The vertical singlet–triplet gap of oxamide, by partitioning

Oxamide, C₂H₄N₂O₂, is the planar all-trans zigzag NH₂–C(O)–C(O)–NH₂, numbered 1 to 4 in that order, with O5 on C2 and O6 on C3. Its chain bonds lie in the yz plane at ±30° to +y, with the even atoms towards +z, and all its angles are 120°. Its bonds, and their symmetric copies, are N1–C2 = 1.35, C2–C3 = 1.52, C2–O5 = 1.23 and N–H = 1.01 Å. Ĥ is the Coulomb Hamiltonian of 8 π electrons (38 more are frozen) in 6 orbitals: π₁² π₂² π₃² π₄² of Hartree–Fock (RHF) in cc-pVDZ, and the 2 virtual π combinations closest to the STO-3G space. Its rounded integrals define a finite-basis problem, not the continuum one. Energies are in mEh, with totals counted from E(RHF) = −336.749 Eh. The Fock levels are π₁ −614 (23% each on C2 and C3), π₂ −546 (18% each on O5 and O6), π₃ −424 (28% each on N1 and N4), π₄ −412 (31% each on N1 and N4), π₅ 181 (27% each on C2 and C3) and π₆ 363 (35% each on C2 and C3). Percentages are uncertified weights of orbitals on atoms and, below, of vectors in excitations i → a of the RHF determinant (only the largest are listed). The active orbitals are then relaxed to minimize the mean energy of the two states below (CASSCF), and keep their names.

Bound G = E(triplet) − E(singlet) between the lowest states of each spin in these orbitals (labels in C₂h), from growing sets of perturbatively selected configurations. Bounds are rounded outwards. Widths are taken from the printed bounds; other table entries, intermediate steps and diagnostics use unrounded values.

As an exception, the bounds on G come from the printed bounds on the two energies. The Ritz bound U is rounded up.

Each set starts from the heaviest configuration in its spin's lowest state, as found by an untimed diagonalization. The kept configurations give a Ritz bound U, with residual r. Replacing Ĥ's block among the others by anything smaller gives a lower bound, as a small Schur complement. Two choices are a flat floor q, and a scaled diagonal U + κ(D − U), with D each configuration's mean energy. The best q and κ are found from that whole block, and proved by Cholesky factorizations. For small r, the scaled bound is usually about U − e₂/κ, where e₂ = Σr²/(D − U) is the second-order correction.

The singlet (57 ¹Ag states) starts from RHF's occupations. Its largest second-order terms are 9.22 (π₃ π₄ → π₅ π₆), 7.97 (π₁ π₂ → π₅ π₆) and 4.86 (π₃² → π₅²). With a residual norm of 215.05 and q = 258, the flat bound is 130.85 − √(127.15² + 215.05²) ≈ −119.0.
kept | ms | U | ‖r‖ | q | flat bound | e₂ | κ | scaled bound | state that limits κ
1 | 4 | 3.8 | 215 | 258 | −119.0 | 46.4 | 0.42 | −86.5 | 19% π₂ π₃ → π₅²
3 | 3 | −4.1 | 204 | 259 | −123.5 | 43.0 | 0.45 | −89.9 | 23% π₂ π₃ → π₅²
5 | 3 | −15.1 | 176 | 266 | −102.0 | 28.1 | 0.50 | −67.3 | 28% π₂ π₃ → π₅²
10 | 3 | −26.6 | 154 | 293 | −99.3 | 20.2 | 0.57 | −63.7 | 33% π₄ → π₅
16 | 3 | −36.2 | 117 | 308 | −82.4 | 11.4 | 0.65 | −55.7 | 15% π₂ π₃ π₄ → π₅ π₆²
26 | 3 | −47.6 | 45.8 | 964 | −49.9 | 1.07 | 0.67 | −49.4 | 14% π₂ π₃² → π₅² π₆
With 16 kept, the scaled bound is 6.8 under the uncertified −48.940, and the flat one 33. Plain U − e₂ is no bound: with 1 kept it gives −42.6, above that −48.940.

The triplet (54 ³Bu states) starts from π₃ → π₅. Its largest second-order terms are 45.8 (π₄ → π₆), 13.3 (π₂ → π₅) and 11.1 (π₂ π₃ → π₅ π₆). With a residual norm of 207.77 and q = 273, the flat bound is 261.46 − √(11.54² + 207.77²) ≈ 53.3.
kept | ms | U | ‖r‖ | q | flat bound | e₂ | κ | scaled bound | state that limits κ
1 | 3 | 250.0 | 208 | 273 | 53.3 | 97.8 | 0.13 | 79.9 | 77% π₂ → π₅
2 | 3 | 210.9 | 172 | 279 | 69.1 | 43.9 | 0.29 | 120.3 | 70% π₂ → π₅
7 | 3 | 182.1 | 146 | 407 | 108.3 | 19.8 | 0.45 | 141.3 | 33% π₃ π₄ → π₅²
9 | 3 | 178.3 | 139 | 516 | 126.2 | 17.2 | 0.54 | 146.9 | 19% π₄² → π₅ π₆
16 | 3 | 171.2 | 115 | 521 | 132.4 | 11.8 | 0.55 | 148.5 | 16% π₂ π₄ → π₅²
24 | 4 | 165.5 | 88.1 | 566 | 143.9 | 6.96 | 0.63 | 153.4 | 20% π₂ π₄ → π₅²
With 16 kept, the scaled bound is 9.4 under the uncertified 157.934, and the flat one 26. Plain U − e₂ is no bound: with 2 kept it gives 167.0, above that 157.934. Ignoring the signs outside the kept 16, as Gershgorin's discs do, would cut κ from 0.55 to 0.15.

Factorizations show that no other symmetry of either spin in this space falls below its bound. Row by row, with the better lower bound, G lies in [76.1, 336.5], [124.4, 300.8], [156.4, 249.4], [173.5, 242.0], [184.7, 226.9] and [201.0, 214.9]. The last is [5.46, 5.85] eV, with a width of 6.7% of the uncertified |G| = 206.9 mEh. In this space the singlet is lower, as row 1 is the first to show.

Varying C2–O5, with new orbitals and about 45% kept:
C2–O5 | singlet | energy | triplet | energy | G
1.10 Å | ¹Ag, 96% RHF's occupations | [2.99, 3.81] | ³Ag, 80% π₄ → π₅ | [264.0, 270.0] | [260.19, 267.01]
1.23 Å | ¹Ag, 93% RHF's occupations | [−49.4, −47.6] | ³Bu, 70% π₃ → π₅ | [153.4, 165.5] | [201.0, 214.9]
1.40 Å | ¹Ag, 90% RHF's occupations | [32.4, 34.7] | ³Bu, 79% π₃ → π₅ | [183.7, 189.6] | [149.0, 157.2]
1.50 Å | ¹Ag, 90% RHF's occupations | [112.4, 114.0] | ³Bu, 83% π₃ → π₅ | [248.1, 252.0] | [134.1, 139.6]

So G falls at each step from 1.10 Å to 1.50 Å.